Inner projections for two electrons on a 4-sphere, with truncated Coulomb repulsion

Two electrons on the surface of a 4-sphere in ℝ⁵ have H = −½(∇₁² + ∇₂²) + V, with V = 5/(0.5 + r) along the chord r, for unit radius. E is the second level of symmetry ³Pᵉ, whose states are functions of r times x₁y₂ − x₂y₁.

Bounds are rounded outwards (lower ones down, upper ones up). Gaps come from the printed numbers.

Write the state as f(r) times the free state with orbital momenta 1 and 1. On f, H = 4 + K + V, and means ⟨…⟩ have the weight r⁵(4 − r²)² on [0, 2]. Here Krᵏ = ¼k(k + 10) rᵏ − k(k + 4) rᵏ⁻², so Kr² = −12 + 6r² and Kr³ = −21r + (39/4)r³. Its levels are 0, 6, 14, 24, … ⟨Krᵏ⟩ = 0 and ⟨r⟩ = 320/231 give ⟨r²⟩ = 2, ⟨r³⟩ = 1280/429, ⟨r⁴⟩ = 32/7, ⟨r⁵⟩ = 1024/143, ⟨r⁶⟩ = 80/7 and ⟨r⁷⟩ = 4096/221.

Schwarz's inequality gives V ≥ |g⟩⟨g|/⟨g²/V⟩ for any g. Choosing g = (K − ε)f makes this weaker repulsion solvable: it lifts as many of K's levels above ε as the quadratic form G = ⟨fg⟩ + ⟨g²/V⟩ has negative directions. Try f = 1 − (1/2)r², with Kf = 6 − 3r² and 1/V = (0.5 + r)/5:
⟨f²⟩ = ⟨1 − r² + (1/4)r⁴⟩ = 1 − 2 + 8/7 = 1/7
⟨(0.5 + r)f²⟩ = ⟨1/2 + r − (1/2)r² − r³ + (1/8)r⁴ + (1/4)r⁵⟩ = 527/2002.
So G = (527/10010)(ε − 6)² − (1/7)(ε − 6), negative from 6.000 to 8.713. Hence E − 4 ≥ 8.713.

At ε = 8.882, one of two levels must be lifted:
f = 1 − 0.21r² − 0.184r³
g = −6.362 + 3.864r + 0.60522r² − 0.159712r³
⟨fg⟩ ≈ ⟨−6.362 + 3.864r + 1.94124r² + 0.199456r³ − 0.8380722r⁴ − 0.07782096r⁵ + 0.029387008r⁶⟩ ≈ −0.584278
⟨g²/V⟩ ≈ ⟨4.0475044 + 3.1784552r − 9.1101395r² + 2.1168669r³ + 1.2550668r⁴ − 0.1929248r⁵ − 0.036113566r⁶ + 0.0051015846r⁷⟩ ≈ 0.584111.
G ≈ −0.000167 < 0, so E − 4 ≥ 8.882. Bazley's projection on 2, 3, 4, 8 and 16 of K's eigenfunctions gives 8.805, 8.8743, 8.8819, 8.884225 and 8.88427400.

Building f from the first n of 1, r², r³, …, with Rayleigh–Ritz in the same, encloses E − 4. Gaps are relative to V's shift of this level, about 2.88.
n | lower | upper | gap | time
3 | 8.8828 | 8.8846 | 0.063% | 20 ms
4 | 8.88412 | 8.88430 | 0.0063% | 10 ms
6 | 8.8842723 | 8.8842747 | 8.3×10⁻⁵% | 20 ms
8 | 8.884274509 | 8.884274550 | 1.4×10⁻⁶% | 40 ms
So 12.884274509 ≤ E ≤ 12.884274550.